Entropy of a four-state model with exclusions up to second neighbours on the square lattice

Each site of the infinite square lattice is in one of the states a, b, c, d. Nearest neighbours may not form the pairs ad, bd, cc or dd, and diagonal neighbours may not form the pairs aa, ad, bd, cc or dd, in either order. All allowed configurations have weight 1. Bound κ = lim Z^(1/N), where Z sums these weights on a rectangle of N sites with free boundaries. The entropy per site is ln κ.

Bounds are rounded outwards (lower ones down, upper ones up). Gaps and percentages come from the printed numbers.

Let λₙ and μₙ be the growth factors of Z per row on an open strip and on a cylinder, with rows of n sites. Building Z column by column instead uses a matrix S that is symmetric, because the weights are mirror symmetric. Rayleigh's principle for S, with half of a strip as trial vector, gives κ^(n−m) ≥ λₙ/λₘ for odd m < n, and tr Sⁿ gives κⁿ ≤ μₙ for even n (Calkin–Wilf).

Each growth factor is the top eigenvalue of a transfer matrix T. Rows equivalent under spatial symmetry form one class, as do those joined by a slash, which continue alike. Entry (i, j) sums the weights of all rows of class j that can follow one of class i. Rows that are forbidden, or that nothing can follow, are left out.

Strip of 1, on a/b, c, d: T = [2 1 0; 2 0 1; 0 1 0] has the characteristic factor x³ − 2x² − 3x + 2, so λ₁ ≈ 2.8136.
Strip of 2, on aa, ab, ac, bb, bc: T = [0 0 0 1 2; 0 1 1 1 2; 0 1 0 1 0; 1 2 2 1 2; 1 2 0 1 0] maps (21, 31, 16, 45, 27) to (99, 146, 76, 214, 128), so 146/31 ≤ λ₂ ≤ 214/45. Numerically, λ₂ ≈ 4.7351. Closing it changes nothing, so μ₂ = λ₂.
Strip of 3, on aaa/aab, aac, aba/abb, abc, aca/acb, bab, bac, bbb, bbc, bcb/cbc, cac: T = [0 0 0 0 0 0 0 1 2 2 0; 0 0 0 0 0 0 0 1 1 0 0; 0 0 3 2 3 0 0 1 2 2 0; 0 0 3 1 0 0 0 1 1 0 0; 0 0 3 0 0 0 0 1 0 0 0; 0 0 0 0 0 1 2 1 2 2 1; 0 0 0 0 0 1 1 1 1 0 0; 3 2 3 2 3 1 2 1 2 2 1; 3 1 3 1 0 1 1 1 1 0 0; 3 0 3 0 0 1 0 1 0 0 0; 0 0 0 0 0 1 0 1 0 0 0] maps (18, 9, 41, 24, 18, 24, 13, 54, 34, 26, 8) to (174, 88, 399, 235, 177, 232, 125, 529, 335, 255, 78), so 125/13 ≤ λ₃ ≤ 335/34. Numerically, λ₃ ≈ 9.7703.
Cylinder of 3, on aaa/aab, aac, abb, abc, bbb, bbc: T = [0 0 0 0 1 3; 0 0 0 0 1 0; 0 0 1 2 1 3; 0 0 1 0 1 0; 4 3 3 6 1 3; 4 0 3 0 1 0] maps (21, 8, 28, 12, 57, 31) to (150, 57, 202, 85, 414, 225), so 85/12 ≤ μ₃ ≤ 414/57. Numerically, μ₃ ≈ 7.2172.
Cylinder of 4, on aaaa/aaab/aabb, aaac/aabc, abab/abbb, abac/abbc, abcb, acac/acbc, bbbb, bbbc, bcbc: T = [0 0 0 0 0 0 1 4 2; 0 0 0 0 0 0 1 1 0; 0 0 3 6 2 3 1 4 2; 0 0 3 3 0 0 1 1 0; 0 0 3 0 1 0 1 1 0; 0 0 3 0 0 0 1 0 0; 9 12 6 12 4 6 1 4 2; 9 3 6 3 1 0 1 1 0; 9 0 6 0 0 0 1 0 0] maps (11, 4, 21, 10, 9, 7, 41, 22, 17) to (163, 63, 325, 156, 135, 104, 634, 339, 266), so 163/11 ≤ μ₄ ≤ 63/4. Numerically, μ₄ ≈ 15.389.

Each eigenvalue lies between a Rayleigh quotient and the largest ratio (Tv)ᵢ/vᵢ of a positive vector (Collatz–Wielandt), and what follows uses those enclosures unrounded, or the exact values. The table takes the best m, and gives the least gap so far in ln κ over the entropy, Δ ≈ 0.671 per site. The time at n = 5 includes finding μ₅.
n | m | κ ≥ | κ ≤ | gap/Δ | time
2 | 1 | 1.6829 | 2.1761 | 38% | <0.01 s
3 | 1 | 1.8634 | – | 23% | <0.01 s
4 | 3 | 1.9126 | 1.9807 | 5.2% | <0.01 s
5 | 3 | 1.9439 | – | 2.8% | 0.01 s
6 | 5 | 1.9470 | 1.9605 | 1.0% | 0.04 s
7 | 5 | 1.9536 | – | 0.53% | 0.04 s
8 | 7 | 1.9538 | 1.9570 | 0.24% | 1 s
9 | 7 | 1.9554 | – | 0.12% | 1 s

Parity matters here: λ₃/λ₂ = 2.063 exceeds κ and μ₃^(1/3) = 1.933 is below κ. The trial vector may also weight the states a, b, c, d along each side of the strip: (1, 2, 1, 0) lifts √(λ₃/λ₁) from 1.8634 to 1.9476, and (1, 2, 1, 1) lifts √(λ₅/λ₃) from 1.9439 to 1.9555.

Altogether 1.9555 ≤ κ ≤ 1.9570, so 0.67064 ≤ ln κ ≤ 0.67142. Averaging each interaction independently, like Pauling, gives κ ≈ 4 × (5/8)² × 81/256 = 0.49438, whose logarithm lies 205% of Δ below the lower bound.